Bose–Hubbard model on the diamond lattice at filling 2/3

Each site of the infinite diamond lattice holds any number of bosons, n = b†b. A site has 4 neighbours.
H = −Σ_⟨ij⟩ K_ij + Σ u_i, with K_ij = b_i†b_j + h.c. and u = 5n(n − 1).
Bound e, the lowest energy per site at mean density ⟨n⟩ = 2/3.

Bounds and percentage ranges are rounded outwards (lower ends down, upper ends up). Gaps and other percentages come from the printed numbers.

Anderson's bound writes H as a sum of overlapping cluster Hamiltonians h, each at least its lowest level. A chemical potential handles the density: replacing u by v = u + 0.43n shifts e by 43/150. Each h conserves N = Σ n, so small N can be diagonalized (levels at or near the minimum are rounded down, to certified floors). For the tail of large N, h is bounded by a sum of one-site floors, since ±K_ij ≤ n_i + n_j.
A bond has h = −K₁₂ + ¼(v₁ + v₂). On |1, 1⟩, |2, 0⟩ (symmetrized) it is [0.215, −2; −2, 2.715]. For N = 0…2 the lowest levels are 0, −0.8926, −0.8935. For whole n the floor is 1.25n² − 2.1425n ≥ 2n − 3.285 on each end, so h ≥ 2N − 6.57, which is at least −0.57 from N = 3 on. So e ≥ −43/150 + 2 × (−0.8935) ≥ −2.074.

For the star of bonds around a site, let h be 0.55u + 0.21n at the centre, plus the mean of 0.45u + 0.24n − 2K over its 4 neighbours. For N = 0…8 the lowest levels are 0, −0.868, −1.279, −1.4747, −1.4746, −1.232, −0.65, 0.196, 1.283. For whole n the floor is 2.75n² − 4.54n ≥ 0.7n − 2.49 on the centre and 0.5625n² − 1.0025n ≥ 0.7n − 1.155 on each of 4 tips, so h ≥ 0.7N − 7.11, which is at least −0.81 from N = 9 on. The stars add up to H with u replaced by u + 0.45n, so e ≥ −0.3 − 1.4747 ≥ −1.775.

Trial states bound e from above. The best Gutzwiller product of one-site states that was found has probabilities P(0), P(1), … ≈ 0.389, 0.556, 0.054, 0.001, <0.001, … with |⟨b⟩| = 0.72. From its unrounded amplitudes, on-site energy 0.5721 and hopping −2.0928 give e ≤ −1.520. Products of clusters of 2 sites, holding 1/4 of the bonds, give −1.538. Those of 4 sites, holding 3/8 of the bonds, give −1.548.

In the table, a cluster's bonds first have equal weights within a class, each with its share of its ends. Then each u, n and bond gets its own weight. The chemical potential is optimized for every entry. Sectors up to the listed N are certified one by one, on symmetric states, which hold the lowest level by Perron–Frobenius. A double star is a bond and every bond that touches it. Gaps from the reweighted bounds to −1.548 are relative to T = 2.10, the size of the hopping energy in the cluster product.
clusters | sites | N ≤ | states in the largest sector | e ≥ (equal) | e ≥ (reweighted) | gap | seconds
bonds | 2 | 24 | 13 | −2.073 | −2.073 | 25% | 0.08
stars | 5 | 8 | 53 | −1.778 | −1.775 | 11% | 0.1
hexagons | 6 | 9 | 185 | −1.820 | −1.820 | 13% | 0.07
double stars | 8 | 14 | 4406 | −1.734 | −1.714 | 7.9% | 0.8

Once averaged over the lattice's symmetries, a state has the same ⟨n⟩, ⟨u⟩ and ⟨K⟩ throughout each class, and reweighting exploits that. The optimum of the equally weighted double stars has these uncertified averages:
part | averages | its best share of the class's u or K
α: 2 sites of degree 4 | ⟨n⟩ = 0.67, ⟨u⟩ = 0.503 | 0.68
β: 6 sites of degree 1 | ⟨n⟩ = 0.66, ⟨u⟩ = 0.418 | 0.32
1 bond α–α | ⟨K⟩ = 0.99 | 0.28
6 bonds α–β | ⟨K⟩ = 1.12 | 0.72
After reweighting, ⟨u⟩ = 0.475 on sites and ⟨K⟩ = 1.09 on bonds. Leaving the weights of n, of u or of the bonds unoptimized gives −1.714, −1.723 or −1.733. With all weights free, also making equivalent sites agree on every P(n) up to n = 4 adds nothing visible. At the reweighted optimum (−1.714) the 8-site cluster has N = 5 and 6 with weights 0.67 and 0.33, and P(n) ≈ 0.380, 0.573, 0.046, 0.001, <0.001, … on a site of degree 4, against 0.387, 0.560, 0.052, 0.001, <0.001, … in the cluster product. Thus −1.714 ≤ e ≤ −1.548, and the Gutzwiller bound is too high by 1.3% to 9.3% of T.

With the hopping scaled by s, using reweighted double stars:
s | e ≥ | Gutzwiller e ≤ | its largest |⟨b⟩|
1/4 | −0.313 | −0.256 | 0.54
1/2 | −0.714 | −0.595 | 0.62
3/4 | −1.188 | −1.023 | 0.68
5/4 | −2.277 | −2.063 | 0.75
3/2 | −2.864 | −2.634 | 0.76
2 | −4.083 | −3.830 | 0.78
As e is concave in s, the true hopping energy at s = 1 is at least (−4.083 + 1.548)/1 = −2.535 and at most (−1.548 + 0.714)/0.5 = −1.668.